Where Temple's bound loses for ¹A₁, ³B₂ and ¹B₂ in Li₂H₂⁶⁺ (triangle with a tail, R = 1.25 bohr)

Two electrons move in the continuum around fixed nuclei: Li(1), Li(2) and H(1) form an equilateral triangle of side R, and H(2) is a distance R beyond H(1), on the line from the triangle's centre, where R = 1.25. In atomic units Ĥ = h₁ + h₂ + 1/r₁₂, with h = −∇²/2 − 3/r_Li(1) − 3/r_Li(2) − 1/r_H(1) − 1/r_H(2). Energies omit the nuclear repulsion, 1/1.25 + 2·3/1.25 + 9/1.25 + 2·3/2.4148 ≈ 15.285. The point group is C2v, with Li(1) at (0, 0.63, −0.43), Li(2) at (0, −0.63, −0.43), H(1) at (0, 0, 0.66) and H(2) at (0, 0, 1.91). In each of the sectors ¹A₁ (totally symmetric), ³B₂ (transforming like y) and ¹B₂, the levels are E₀ ≤ E₁ ≤ …, with each multiplet counted once. How is a trial function's residual spread over kinetic energy, and what does weighting it gain?

Bounds are rounded outwards (lower ones and ρ down, upper ones up), and gaps and percentages come from the printed numbers. Gaps, w and w·m are rounded up, and shares of ‖r‖² down.

Certified lower bounds on the levels of h include −8.663 (1a₁), −7.492 (1b₂), −5.109 (2a₁) and −3.387 (2b₂). Their sums bound the levels of Ĥ, as the repulsion is positive. Bazley's projection, 1/r₁₂ ≥ (Q r₁₂ Q)⁻¹ with Q spanned by the pairs of 35 orbitals, restores part of it:

sector | some low configurations without repulsion | Bazley's E₀ ≥ | Bazley's E₁ ≥
¹A₁ | (1a₁)² −17.326, (1b₂)² −14.984, 1a₁ 2a₁ −13.772 | −16.120 | −13.713
³B₂ | 1a₁ 1b₂ −16.155, 1b₂ 2a₁ −12.601, 1a₁ 2b₂ −12.050 | −15.343 | −11.865
¹B₂ | 1a₁ 1b₂ −16.155, 1b₂ 2a₁ −12.601, 1a₁ 2b₂ −12.050 | −14.525 | −11.842

For a normalized ψ of K symmetrized correlated Gaussians, λ = ⟨Ĥ⟩ is an upper bound and r = (Ĥ − λ)ψ is the residual. If λ < ρ ≤ E₁, then (Ĥ − E₀)(Ĥ − ρ) ≥ 0, which gives Temple's E₀ ≥ λ − ‖r‖²/(ρ − λ). Even with half its kinetic energy, h is certified to stay above −14.3. So with T the electrons' kinetic energy and any s > 0, Ĥ + c ≥ (T + s)/2 for c = 28.6 + s/2. Dividing the product by Ĥ + c discounts the residual's short wavelengths, and gives the weighted bound E₀ ≥ λ − μ(ρ + c)/(ρ − λ) for a certified μ ≥ 2⟨r|(T + s)⁻¹|r⟩. Both norms are rounded up far enough to cover the rounding of λ.

Both norms come from m(t) = ⟨r|exp(−tT)|r⟩, in which kinetic energies above about 1/t are damped: ‖r‖² = m(0), and μ must be at least 2∫exp(−st)m(t)dt over t > 0. That integrand is convex, so trapezoids overestimate it, and any μ ≥ Σ w·m will do. The weight w is exp(−st) times the lengths of the intervals beside t, with 2/s for the unbounded one. Each sector's first table has m for several bases, and that sum for the largest, all rounded up. Its second compares some smaller bases' gaps with their error, estimated by the height δ of their λ above the best one.

¹A₁ has ρ = −13.713, s = 5 and c = 31.1:

t | m, K = 16 | m, K = 64 | m, K = 256 | w | w·m
0 | 9.39 | 1.44 | 0.324 | 1.00×10⁻⁶ | 3.24×10⁻⁷
1×10⁻⁶ | not computed | not computed | 0.00937 | 5.00×10⁻⁶ | 4.69×10⁻⁸
5×10⁻⁶ | not computed | not computed | 0.00291 | 1.90×10⁻⁵ | 5.53×10⁻⁸
2×10⁻⁵ | not computed | 0.123 | 0.00115 | 9.50×10⁻⁵ | 1.10×10⁻⁷
0.0001 | 2.43 | 0.0451 | 0.000487 | 0.000480 | 2.34×10⁻⁷
0.0005 | 0.878 | 0.0129 | 0.000198 | 0.00190 | 3.77×10⁻⁷
0.002 | 0.334 | 0.00421 | 7.33×10⁻⁵ | 0.00941 | 6.90×10⁻⁷
0.01 | 0.0766 | 0.00122 | 1.78×10⁻⁵ | 0.0457 | 8.14×10⁻⁷
0.05 | 0.0126 | 0.000212 | 2.48×10⁻⁶ | 0.148 | 3.68×10⁻⁷
0.2 | 0.00203 | 2.23×10⁻⁵ | 2.33×10⁻⁷ | 0.203 | 4.73×10⁻⁸

The sum is at most 3.07×10⁻⁶. With μ = 3.07×10⁻⁶ and λ = −16.0658824 the gap is 3.07×10⁻⁶·17.387/2.3528824 ≤ 0.0000227, against Temple's 0.324/2.3528824 ≤ 0.138. So E₀ ∈ [−16.0659051, −16.0658824].

K | λ | δ | ‖r‖² | μ | Temple gap/δ | weighted gap/δ
1 | −15.242 | 0.824 | 39.5 | 1.32 | 31 | 18
2 | −15.762 | 0.304 | 37.9 | 0.529 | 61 | 15
4 | −15.973 | 0.0929 | 26.5 | 0.188 | 126 | 16
8 | −16.039 | 0.0269 | 19.5 | 0.0603 | 312 | 17
16 | −16.0606 | 0.00528 | 9.39 | 0.0128 | 758 | 18

³B₂ has ρ = −11.865, s = 5 and c = 31.1:

t | m, K = 16 | m, K = 64 | m, K = 256 | w | w·m
0 | 9.84 | 1.33 | 0.323 | 1.00×10⁻⁶ | 3.23×10⁻⁷
1×10⁻⁶ | not computed | not computed | 0.00490 | 5.00×10⁻⁶ | 2.45×10⁻⁸
5×10⁻⁶ | not computed | 0.0938 | 0.00162 | 1.90×10⁻⁵ | 3.08×10⁻⁸
2×10⁻⁵ | not computed | 0.0410 | 0.000708 | 9.50×10⁻⁵ | 6.73×10⁻⁸
0.0001 | 1.67 | 0.0163 | 0.000322 | 0.000480 | 1.55×10⁻⁷
0.0005 | 0.415 | 0.00529 | 0.000144 | 0.00190 | 2.74×10⁻⁷
0.002 | 0.169 | 0.00162 | 6.45×10⁻⁵ | 0.00941 | 6.07×10⁻⁷
0.01 | 0.0373 | 0.000425 | 1.66×10⁻⁵ | 0.0457 | 7.59×10⁻⁷
0.05 | 0.00562 | 7.65×10⁻⁵ | 2.08×10⁻⁶ | 0.148 | 3.08×10⁻⁷
0.2 | 0.000768 | 7.96×10⁻⁶ | 1.81×10⁻⁷ | 0.203 | 3.68×10⁻⁸

The sum is at most 2.59×10⁻⁶. With μ = 2.59×10⁻⁶ and λ = −15.3300925 the gap is 2.59×10⁻⁶·19.235/3.4650925 ≤ 0.0000144, against Temple's 0.323/3.4650925 ≤ 0.0933. So E₀ ∈ [−15.3301069, −15.3300925].

K | λ | δ | ‖r‖² | μ | Temple gap/δ | weighted gap/δ
4 | −15.273 | 0.0571 | 28.3 | 0.115 | 145 | 11
8 | −15.317 | 0.0131 | 13.6 | 0.0272 | 301 | 12
16 | −15.3272 | 0.00289 | 9.84 | 0.00688 | 983 | 13
32 | −15.32976 | 0.000333 | 3.44 | 0.000796 | 2982 | 13
64 | −15.330063 | 2.95×10⁻⁵ | 1.33 | 7.78×10⁻⁵ | 13011 | 15

¹B₂ has ρ = −11.842, s = 5 and c = 31.1:

t | m, K = 16 | m, K = 64 | m, K = 256 | w | w·m
0 | 12.5 | 1.91 | 0.342 | 1.00×10⁻⁶ | 3.42×10⁻⁷
1×10⁻⁶ | not computed | not computed | 0.0114 | 5.00×10⁻⁶ | 5.70×10⁻⁸
5×10⁻⁶ | not computed | 0.357 | 0.00343 | 1.90×10⁻⁵ | 6.52×10⁻⁸
2×10⁻⁵ | not computed | 0.136 | 0.00123 | 9.50×10⁻⁵ | 1.17×10⁻⁷
0.0001 | 4.13 | 0.0472 | 0.000470 | 0.000480 | 2.26×10⁻⁷
0.0005 | 1.09 | 0.0144 | 0.000191 | 0.00190 | 3.63×10⁻⁷
0.002 | 0.322 | 0.00474 | 8.22×10⁻⁵ | 0.00941 | 7.74×10⁻⁷
0.01 | 0.0770 | 0.00127 | 2.41×10⁻⁵ | 0.0457 | 1.11×10⁻⁶
0.05 | 0.0133 | 0.000236 | 3.61×10⁻⁶ | 0.148 | 5.35×10⁻⁷
0.2 | 0.00211 | 2.56×10⁻⁵ | 3.02×10⁻⁷ | 0.203 | 6.14×10⁻⁸

The sum is at most 3.66×10⁻⁶. With μ = 3.66×10⁻⁶ and λ = −14.3653377 the gap is 3.66×10⁻⁶·19.258/2.5233377 ≤ 0.0000280, against Temple's 0.342/2.5233377 ≤ 0.136. So E₀ ∈ [−14.3653657, −14.3653377].

K | λ | δ | ‖r‖² | μ | Temple gap/δ | weighted gap/δ
1 | −13.564 | 0.801 | 46.2 | 1.40 | 33 | 20
2 | −14.148 | 0.217 | 38.8 | 0.403 | 78 | 16
4 | −14.285 | 0.0803 | 26.0 | 0.151 | 133 | 15
8 | −14.338 | 0.0273 | 18.7 | 0.0521 | 274 | 15

At most 2.72 m(t) of ‖r‖² can lie at kinetic energies T < 1/t, so the rest lies higher. That share is shown for the largest basis, using a lower bound on its ‖r‖². The table also gives the factors by which the error and the two norms fall as K grows, and the enclosure's width relative to the ionization energy (the ion's ground energy, from a separate trial function, less this level's upper bound: −8.661 + 16.065 = 7.404 for ¹A₁, −8.661 + 15.330 = 6.669 for ³B₂, −8.661 + 14.365 = 5.704 for ¹B₂).

sector | share of ‖r‖² | K | δ falls by | μ by | ‖r‖² by | width | seconds for the largest basis
¹A₁ | 1 − 2.72·0.00937/0.323 ≥ 92% at T > 1000000 | 4 → 16 | 18 | 15 | 2.8 | 0.00031% | 79
³B₂ | 1 − 2.72·0.00490/0.322 ≥ 95% at T > 1000000 | 16 → 64 | 98 | 88 | 7.4 | 0.00022% | 74
¹B₂ | 1 − 2.72·0.0114/0.341 ≥ 90% at T > 1000000 | 2 → 8 | 7.9 | 7.7 | 2.1 | 0.00049% | 79